Casimir bounds for spins 5/2 on a dodecagonal bipyramid

All 14 sites have spin s = 5/2. H = Σ J Sᵢ·Sⱼ over 36 bonds:
J = 4 on 1–2, 1–12, 2–3, 3–4, 4–5, 5–6, 6–7, 7–8, 8–9, 9–10, 10–11, 11–12
J = 3 on 1–13, 1–14, 2–13, 2–14, 3–13, 3–14, 4–13, 4–14, 5–13, 5–14, 6–13, 6–14, 7–13, 7–14, 8–13, 8–14, 9–13, 9–14, 10–13, 10–14, 11–13, 11–14, 12–13, 12–14
Bound E₀, the lowest of its 7.8×10¹⁰ energies, by splitting H into solvable pieces.

Bounds are rounded outwards (lower ones down, upper ones up). Gaps, the slack and its shares come from the printed numbers.

If H is a sum of pieces, E₀ is at least the sum of their lowest eigenvalues. S(A) sums the spins on the sites A, so S(A)² = Σ s(s+1) + 2Σ Sᵢ·Sⱼ. Two such spins of sizes a and b, coupled to c (written a ⊗ b → c), have S(A)·S(B) = [c(c+1) − a(a+1) − b(b+1)]/2. Images are under the 48 symmetries generated by (2 12)(3 11)(4 10)(5 9)(6 8), (13 14) and (1 2 3 4 5 6 7 8 9 10 11 12).

Minimizing each bond, E₀ ≥ −12×4×(5/2)×(5/2 + 1) − 24×3×(5/2)×(5/2 + 1) = −1050. That would need S₁₃·S(1…12) = −12×8.75 = −105, below its minimum −77.5.

A star is a site with some of its neighbours. A linear program shares the couplings among stars:
  S₁₃·S(1…12) ≥ −(5/2)×(30 + 1) = −77.5; likewise S₁₄·S(1…12)
  2 S₁·S(2,12,13,14) ≥ −2×(5/2)×(10 + 1) = −55 [12 images]
Pairs in several pieces get their full J: 2×2 = 4 on 1–2; 2 + 1 = 3 on 1–13 (and pairs equivalent by symmetry). So E₀ ≥ −2×77.5 − 12×55 = −815. No weights do better: ⟨Sᵢ·Sⱼ⟩ = −175/24 on 1–2; −155/24 on 1–13 (and images) obeys all such inequalities at this energy. But it makes S(1,2,13)² = 26.25 + 2×(−175/24 − 2×155/24) = −85/6, below its minimum 0.75.

Adding triangles:
  0.5 S₁·S(2,12) ≥ −0.5×(5/2)×(5 + 1) = −7.5 [12 images]
  0.75 S(1,2,13)² ≥ 0.75×(1/2)×(3/2) = 0.5625 [24 images]
Pairs in several pieces get their full J: 2×1.5 + 2×0.5 = 4 on 1–2; 2×1.5 = 3 on 1–13 (and pairs equivalent by symmetry). Subtract the squares' s(s+1) terms, 54×8.75 = 472.5. So E₀ ≥ −12×7.5 + 24×0.5625 − 472.5 = −549. Bicliques such as S(13,14)·S(1…12) gain nothing.

S(A)², S(B)² and S(A)·S(B) commute, so mixed pieces are solvable too, bonded or not:
  (36/29) S₁·S(2,12,13,14) + (15/58) S(2,12,13,14)² is least at 5/2 ⊗ 6 → 7/2: (36/29)×(−35/2) + (15/58)×42 = −315/29 [12 images]
  (11/29) S₁·S(2,12,13) + (5/58) S(2,12,13)² is least at 5/2 ⊗ 11/2 → 3: (11/29)×(−65/4) + (5/58)×(143/4) = −715/232 [24 images]
  −(25/29) S₁·S₃ ≥ −(25/29)×(5/2)×(5/2) = −625/116 [12 images]
  −(180/29) S₁₃·S₁₄ ≥ −(180/29)×(5/2)×(5/2) = −1125/29
Pairs in several pieces get their full J: 2×36/29 + 4×11/29 = 4 on 1–2; 15/29 + 2×5/29 − 25/29 = 0 on 1–3; 36/29 + 2×15/29 + 11/29 + 2×5/29 = 3 on 1–13; 12×15/29 − 180/29 = 0 on 13–14 (and pairs equivalent by symmetry). Subtract the squares' s(s+1) terms, (540/29)×(35/4) = 4725/29. So E₀ ≥ −12×315/29 − 24×715/232 − 12×625/116 − 1125/29 − 4725/29 = −13650/29.

Any state's mean energy bounds E₀ from above. A collinear state with 2, 4, 6, 8, 10, 12 down frustrates 1–13, 1–14, 3–13, 3–14, 5–13, 5–14, 7–13, 7–14, 9–13, 9–14, 11–13, 11–14 and gives −12×25 − 12×18.75 + 12×18.75 = −300. In a coupled state Sᵢ acts as gᵢS(A) (projection theorem), with g = 1 at first. Joining A to B adds the energy K times the product S(A)·S(B), where K = Σ J gᵢgⱼ over the bonds between them:
  Align S(1,3,5,7,9,11) to 15: g = 1/6.
  Align S(2,4,6,8,10,12) to 15: g = 1/6.
  Align S(13,14) to 5: g = 1/2.
  S(1,3,5,7,9,11) with S(2,4,6,8,10,12), 15 ⊗ 15 → 11: product (132 − 240 − 240)/2 = −174, K = 12×4×(1/6)×(1/6) = 4/3, energy −232; g scales by 1/2 and 1/2.
  S(1…12) with S(13,14), 11 ⊗ 5 → 6: product (42 − 132 − 30)/2 = −60, K = 24×3×(1/12)×(1/2) = 3, energy −180.
So E₀ ≤ −232 − 180 = −412, with S = 6.

method | certified E₀ | relative gap to −430.66
36 bonds | ≥ −1050.00 | 144%
+ 8298 stars | ≥ −815.00 | 89%
+ 24 triangles | ≥ −549.00 | 27%
+ 4119 bicliques | ≥ −549.00 | 27%
49 pieces as above | ≥ −470.69 | 9.3%
SDP, ⟨O†O⟩ ≥ 0 for O linear in the spins (8 moments, <0.1 s) | ≥ −538.13 | 25%
SDP, O quadratic (186 moments, 0.3 s) | ≥ −435.18 | 1.0%
collinear | ≤ −300.00 | 30%
coupled | ≤ −412.00 | 4.3%
matrix-product state (80 multiplets kept, S = 5, 10 s) | ≤ −430.66 | 0

Uncertified ⟨Sᵢ·Sⱼ⟩, averaged over images, in the matrix-product state (coupled state in brackets): −5.54 (−4.83) on 1–2, −2.29 (−2.50) on 1–13. The last split's slack, −430.66 + 470.69 = 40.03, divides among its pieces by how far their means in that state (from unrounded correlations) exceed their minima:
piece | mean | minimum | share with images
(36/29) S₁·S(2,12,13,14) + (15/58) S(2,12,13,14)² | −8.86 | −315/29 | 60%
(11/29) S₁·S(2,12,13) + (5/58) S(2,12,13)² | −2.59 | −715/232 | 29%
−(25/29) S₁·S₃ | −5.04 | −625/116 | 10%
−(180/29) S₁₃·S₁₄ | −38.76 | −1125/29 | <0.5%
Rounding makes the shares total 99%.